Intermediate Hamiltonians for a charge with two screening lengths in two dimensions

In the continuum in two dimensions, H = −½∇² + V(r) in atomic units, with V(r) = −(30e^(−r) + 10e^(−4r))/r. Bound the lowest level E with |m| = 1, by splitting off a solvable Coulomb Hamiltonian H₀ and projecting the rest on N functions. Errors, in brackets, are relative to the binding energy.

Bounds are rounded outwards (lower ones down, upper ones up), and the Sturmians' κ and Z in the safe direction. Errors come from the printed numbers.

Write H = H₀ + W with W > 0. By Cauchy–Schwarz, W ≥ Σ|i⟩(B⁻¹)ᵢⱼ⟨j| for any N functions, where Bᵢⱼ = ⟨i|1/W|j⟩. Bazley takes H₀'s lowest eigenstates, so the levels are bounded below by those of an N×N matrix, but capped at the first level of H₀ that is left out. Ritz's upper bound uses ⟨i|W|j⟩ in place of B⁻¹. Integrals and eigenvalues are enclosed in interval arithmetic, and errors are measured from the middle of a validated node count's interval. The tables give that matrix's lowest eigenvalue, the cap, and the resulting bounds.

For |m| = 1, −292.001494 < E < −292.001493, and the next level is between −74.5788 and −74.5787. The base potential −40/r leaves W = 10(4 − 3e^(−r) − e^(−4r))/r. H₀'s levels begin −3200/9, −128 and −3200/49, and its first two reduced radial functions are r^(3/2) e^(−80r/3) and (1 − 32r/3)r^(3/2) e^(−16r). In the first, ⟨1/W⟩ ≈ 0.01576145, whose inverse 63.4459 replaces ⟨W⟩ ≈ 63.5829. For N = 2, with normalized functions, B ≈ [[0.0157614505, −0.000553450127], [−0.000553450127, 0.0187932422]] and B⁻¹ ≈ [[63.51161, 1.870380], [1.870380, 53.26570]].
N | matrix's lowest | cap | lower | Ritz | lower, next level
1 | −292.110 | −128 | −292.11 (0.037%) | −291.972 (0.010%) | −128.0 (72%)
2 | −292.06004 | −3200/49 | −292.061 (0.020%) | −291.9915 (0.0034%) | −74.72 (0.19%)
3 | −292.0496 | −3200/81 | −292.050 (0.017%) | −291.9944 (0.0024%) | −74.675 (0.13%)
4 | −292.0456 | −3200/121 | −292.046 (0.015%) | −291.9954 (0.0021%) | −74.657 (0.10%)
6 | −292.0425 | −128/9 | −292.043 (0.014%) | −291.9961 (0.0018%) | −74.644 (0.087%)

Bound Coulomb states are not complete, but the Sturmians Sₙ, which are r^(3/2) e^(−κr) times Laguerre polynomials orthonormal in the weight 1/r, are. With a base −Z/r, they make H₀ + ½κ² diagonal, with entries κ(n + 1.5) − Z for n = 0, 1, …. Projecting W on Sₙ/r then proves E ≥ −½κ² if that diagonal plus B⁻¹ is positive, and no omitted entry is negative. Any Z ≥ 40 keeps W positive, and Z is taken about as large as the omitted entries allow. The Ritz column uses its own κ, at which −½κ² is its result. For N = 1, κ = 24.17 and Z = 60 give the entries −23.745 and 0.425, and B⁻¹ ≈ 23.745034 lifts the first to 0.000034. For N = 2, κ = 24.166194 and Z = 84 give the entries −47.750709, −23.584515 and 0.581679. Then B ≈ [[0.0209092054, 0.000856514014], [0.000856514014, 0.0200966268]], and the sum [[0.158759, −2.04189], [−2.04189, 26.2621]] has determinant 0.000030.
N | κ | Z | lower | Sturmian Ritz | time
1 | 24.17 | 60 | −292.095 (0.032%) | −288.9 (1.1%) | 30 ms
2 | 24.166194 | 84 | −292.00247 (0.00033%) | −291.951 (0.017%) | 80 ms
From below, two Sturmians beat the best result with six bound states.